Density-matrix bounds for trifluoroethylene (C₂HF₃) as it twists about C1–C2, (8e, 7o)

The model geometry is planar Cs, with these bond lengths in Å: C1–F1 1.33; C1–C2 1.32; C2–F2 1.32; C2–F3 1.32; C1–H 1.08. Angles: F1–C1–C2 122°, F2–C2–C1 127°, F3–C2–C1 122°, H–C1–C2 123°. Dihedral: F1–C1–C2–F2 0°. From there the two halves turn rigidly about C1–C2, until the dihedral F1–C1–C2–F2 is θ = 0°, 20°, 40°, 55°, 70°, 80° and 90°. At each point H is the Coulomb Hamiltonian of 8 electrons in the 7 natural orbitals of a singlet CASSCF/6-31G solution, with 16 inner orbitals kept full. This finite model is defined by its integrals in double precision, and its lower bounds say nothing about the continuum.

Orbitals at 0° (main atomic weights):
1: F2 2pπ
2: σ(C1–C2); C1 2p 32%, C2 2s 27%, C2 2p 21%
3: σ(C2–F2); F2 2p 67%, C2 2p 25%
4: π(C1–C2); C1 2p 51%, C2 2p 45%
5: π*(C1–C2); C2 2p 46%, C1 2p 45%
6: σ*(C2–F2); C2 2s 34%, C2 2p 23%, F2 2p 21%
7: σ*(C1–C2); C2 2p 33%, C1 2s 25%, C1 2p 19%

E(θ) is H's lowest singlet eigenvalue, in millihartree (mEh) from −374.447 hartree. The correlation energy will mean its depth below the restricted Hartree–Fock solution of H that is reached from Φ, the closed-shell determinant of these orbitals with most weight in that state. How do the lower bounds hold up along this path, and do MP2 or coupled cluster fall below them?

Energy bounds are rounded outwards (lower ones down, upper ones up), and MP2, CCSD and CCSD(T) energies towards E. The bounds' gaps, and the percentages that follow, come from the printed numbers.

⟨H⟩ is linear in the one- and two-electron density matrices (the moments), so its minimum under conditions that every state obeys is a lower bound, here certified in interval arithmetic. The minimizing moments are called the optimum. With annihilators a, occupations n = a†a and their total N, ⟨B†B⟩ ≥ 0 for any linear combination B of monomials aa (D), a†a† (Q) or a†a (G). For aaa (T1) or a†aa (T2), the three-electron terms cancel in ⟨B†B + BB†⟩ ≥ 0. The moments are spin-invariant, and obey the sum rules ⟨X(N − 8)⟩ = ⟨XS_z⟩ = 0 for X = 1 or a†a.

Full CI gives the trial state Ψ, which is numerically exact, so the gaps below are the lower bounds' own slack.
θ | natural occupations | weight of Φ | correlation energy | E ≤
0° | 2.00 1.98 1.97 1.92 0.08 0.03 0.02 | 0.94 | 95.6 | −95.868
20° | 2.00 1.98 1.97 1.92 0.09 0.03 0.02 | 0.93 | 96.3 | −87.521
40° | 1.99 1.98 1.97 1.90 0.10 0.03 0.02 | 0.93 | 98.7 | −62.937
55° | 1.99 1.98 1.97 1.87 0.13 0.03 0.02 | 0.91 | 102 | −34.876
70° | 1.99 1.98 1.97 1.79 0.21 0.03 0.02 | 0.87 | 109 | −0.782
80° | 1.99 1.98 1.97 1.60 0.40 0.03 0.02 | 0.78 | 121 | 21.801
90° | 1.99 1.98 1.97 1.00 1.00 0.03 0.01 | 0.02 | 159 | 33.412
At 90°, Φ's low weight depends on the choice of orbitals: Ψ's leading configuration has two open shells, and mixing those gives a closed-shell determinant with at least half that configuration's weight.

Lower bounds, with each gap as a share of the correlation energy:
θ | DQ | DQG | DQG+T1 | DQG+T1+T2
0° | −308 (222%) | −102.22 (6.6%) | −97.829 (2.1%) | −96.077 (0.22%)
20° | −300 (221%) | −94.00 (6.7%) | −89.515 (2.1%) | −87.732 (0.22%)
40° | −275 (215%) | −69.82 (7.0%) | −65.05 (2.1%) | −63.153 (0.22%)
55° | −246 (207%) | −42.32 (7.3%) | −37.15 (2.2%) | −35.099 (0.22%)
70° | −210 (192%) | −9.09 (7.6%) | −3.34 (2.3%) | −1.019 (0.22%)
80° | −182 (168%) | 12.73 (7.5%) | 19.03 (2.3%) | 21.546 (0.21%)
90° | −160.5 (122%) | 24.15 (5.8%) | 30.85 (1.6%) | 33.219 (0.12%)
mean seconds | 0.1 | 0.3 | 0.5 | 4.7

Next is the DQG optimum, uncertified. An eigenvalue is the least value of a condition's mean square over B with coefficients of norm 1 (– if above −10⁻⁵).
θ | DQG gap | largest difference from Ψ's occupations | T1 eigenvalue | T2 eigenvalue | gap closed by T1
0° | 6.352 | 0.0080 | −0.0037 | −0.0058 | 69%
20° | 6.479 | 0.0084 | −0.0038 | −0.0059 | 69%
40° | 6.883 | 0.0096 | −0.0041 | −0.0062 | 69%
55° | 7.444 | 0.011 | −0.0042 | −0.0065 | 69%
70° | 8.308 | 0.013 | −0.0040 | −0.0065 | 69%
80° | 9.071 | 0.012 | −0.0042 | −0.0072 | 69%
90° | 9.262 | 0.0042 | −0.0051 | −0.0085 | 72%

At 0°, Ψ has the leading weights |2222000⟩ 0.936, |2220200⟩ 0.033, |2202020⟩ 0.0076 (digits are occupations of that point's natural orbitals, in order). The DQG optimum violates T2, for example on orbitals 3 [σ(C2–F2)], 4 [π(C1–C2)], 5 [π*(C1–C2)], 6 [σ*(C2–F2)] and 7 [σ*(C1–C2)]. Take B₁ = a†₅↓a₆↑a₄↑, B₂ = a†₆↓a₇↑a₃↑ and B₃ = a†₆↓a₆↑a₃↑, with {B₁†, B₂} = 0 (braces are anticommutators).
rounded mean of | Ψ | DQG
{B₁†, B₁} = n₄↑(1−n₅↓)n₆↑ + (1−n₄↑)n₅↓(1−n₆↑) = n₅↓ − n₄↑n₅↓ + n₄↑n₆↑ − n₅↓n₆↑ | 0.0448 | 0.0450
{B₂†, B₂} = n₃↑(1−n₆↓)n₇↑ + (1−n₃↑)n₆↓(1−n₇↑) | 0.0137 | 0.0126
{B₃†, B₃} = n₃↑n₆↑(1−n₆↓) + (1−n₃↑)(1−n₆↑)n₆↓ | 0.0034 | 0.0022
{B₁†, B₃} = −[n₆↑ + (1−n₆↑)]a†₄↑a†₆↓a₅↓a₃↑ = −a†₄↑a†₆↓a₅↓a₃↑ | −0.0031 | −0.0072
{B₂†, B₃} = [n₃↑(1−n₆↓) − (1−n₃↑)n₆↓]a†₇↑a₆↑ = (n₃↑ − n₆↓)a†₇↑a₆↑ | 0.0059 | 0.0058
For B = B₁ − 2B₂ + 4B₃, the last column gives ⟨B†B + BB†⟩ = 0.0450 + 4×0.0126 + 16×0.0022 − 8×0.0072 − 16×0.0058 = −0.0198, against 0.0348 in Ψ. Alone, this 3×3 block gives E ≥ −102.06, closing 2.5% of the gap.

That optimum also violates T1, for example on orbitals 2 [σ(C1–C2)], 3 [σ(C2–F2)], 6 [σ*(C2–F2)] and 7 [σ*(C1–C2)]. Take B₁ = a₇↑a₆↑a₂↑ and B₂ = a₇↑a₆↑a₃↑.
rounded mean of | Ψ | DQG
{B₁†, B₁} = n₂↑n₆↑n₇↑ + (1−n₂↑)(1−n₆↑)(1−n₇↑) = 1 − n₂↑ − n₆↑ − n₇↑ + n₂↑n₆↑ + n₂↑n₇↑ + n₆↑n₇↑ | 0.0011 | 0.0012
{B₂†, B₂} = n₃↑n₆↑n₇↑ + (1−n₃↑)(1−n₆↑)(1−n₇↑) | 0.0002 | 0.0003
{B₁†, B₂} = [n₆↑n₇↑ − (1−n₆↑)(1−n₇↑)]a†₂↑a₃↑ = −(1 − n₆↑ − n₇↑)a†₂↑a₃↑ | −0.0001 | −0.0017
In the last column the cross term's size exceeds the Cauchy–Schwarz limit √(0.0012×0.0003) = 0.0006. For B = B₁ + B₂, ⟨B†B + BB†⟩ = 0.0012 + 0.0003 − 2×0.0017 = −0.0019, against 0.0011 in Ψ. Alone, this 2×2 block gives E ≥ −102.15, closing 1.1% of the gap.

At 90°, where the DQG gap is largest in mEh, Ψ has the leading weights |2221100⟩ 0.937, |2222000⟩ 0.017, |2220200⟩ 0.017. The DQG optimum violates T1, for example on orbitals 3 [σ(C2–F2)], 4 [π*(C2–F2, C2–F3)] and 5 [mixed]. Take B₁ = a₅↓a₄↑a₃↑ and B₂ = a₅↓a₅↑a₃↑.
rounded mean of | Ψ | DQG
{B₁†, B₁} = n₃↑n₄↑n₅↓ + (1−n₃↑)(1−n₄↑)(1−n₅↓) = 1 − n₃↑ − n₄↑ − n₅↓ + n₃↑n₄↑ + n₃↑n₅↓ + n₄↑n₅↓ | 0.4778 | 0.4784
{B₂†, B₂} = n₃↑n₅↑n₅↓ + (1−n₃↑)(1−n₅↑)(1−n₅↓) | 0.0176 | 0.0152
{B₁†, B₂} = [n₃↑n₅↓ − (1−n₃↑)(1−n₅↓)]a†₄↑a₅↑ = −(1 − n₃↑ − n₅↓)a†₄↑a₅↑ | 0.0906 | 0.0913
In the last column the cross term's size exceeds the Cauchy–Schwarz limit √(0.4784×0.0152) = 0.0853. For B = B₁ − 5B₂, ⟨B†B + BB†⟩ = 0.4784 + 25×0.0152 − 10×0.0913 = −0.0546, against 0.0118 in Ψ. Alone, this 2×2 block gives E ≥ 24.19, closing 0.4% of the gap.

That optimum also violates T2, for example on orbitals 4 [π*(C2–F2, C2–F3)], 5 [mixed] and 6 [σ*(C2–F2)]. Take B₁ = a†₆↓a₅↑a₄↓ and B₂ = a†₆↓a₅↓a₅↑.
rounded mean of | Ψ | DQG
{B₁†, B₁} = n₄↓n₅↑(1−n₆↓) + (1−n₄↓)(1−n₅↑)n₆↓ = n₆↓ + n₄↓n₅↑ − n₄↓n₆↓ − n₅↑n₆↓ | 0.4785 | 0.4783
{B₂†, B₂} = n₅↑n₅↓(1−n₆↓) + (1−n₅↑)(1−n₅↓)n₆↓ | 0.0182 | 0.0157
{B₁†, B₂} = −[n₅↑(1−n₆↓) − (1−n₅↑)n₆↓]a†₄↓a₅↓ = −(n₅↑ − n₆↓)a†₄↓a₅↓ | −0.0906 | −0.0912
In the last column the cross term's size exceeds the Cauchy–Schwarz limit √(0.4783×0.0157) = 0.0867. For B = B₁ + 5B₂, ⟨B†B + BB†⟩ = 0.4783 + 25×0.0157 − 10×0.0912 = −0.0412, against 0.0275 in Ψ. Alone, this 2×2 block gives E ≥ 24.18, closing 0.3% of the gap.

MP2, CCSD (iterated from the CISD amplitudes) and CCSD(T) are floating-point values for the same H, on the restricted Hartree–Fock solution that Φ relaxes to. A value below a lower bound is marked with the first rung that shows it. Unmarked values lie above E.
θ | HOMO–LUMO gap (hartree) | MP2 | CCSD | CCSD(T)
0° | 0.66 | −72.4 | −94.84 | −95.50
20° | 0.64 | −63.5 | −86.46 | −87.15
40° | 0.60 | −37.1 | −61.76 | −62.53
55° | 0.55 | −5.9 | −33.50 | −34.43
70° | 0.47 | 35.3 | 1.05 | −0.27
80° | 0.40 | 71.0 | 24.5 | 22.17
90° | 0.32 | 121.6 | 38.3 | 27.2 < DQG+T1
CCSD(T) is below this H's exact energy at 90°, by at least 33.219 − 27.2 = 6.019 mEh (3.8% of the correlation energy).

One point's lower bound and another's upper bound enclose E(90°) − E(0°), which the trial energies put at 129.28.
conditions | at least | at most | width over that
DQG | 24.15 − (−95.868) = 120.018 | 33.412 − (−102.22) = 135.632 | 12%
DQG+T1 | 30.85 − (−95.868) = 126.718 | 33.412 − (−97.829) = 131.241 | 3.5%
DQG+T1+T2 | 33.219 − (−95.868) = 129.087 | 33.412 − (−96.077) = 129.489 | 0.31%
DQG proves that 0° is the lowest of these points in this orbital space, whereas DQ cannot rule out 20°, 40°, 55°, 70°, 80° or 90°.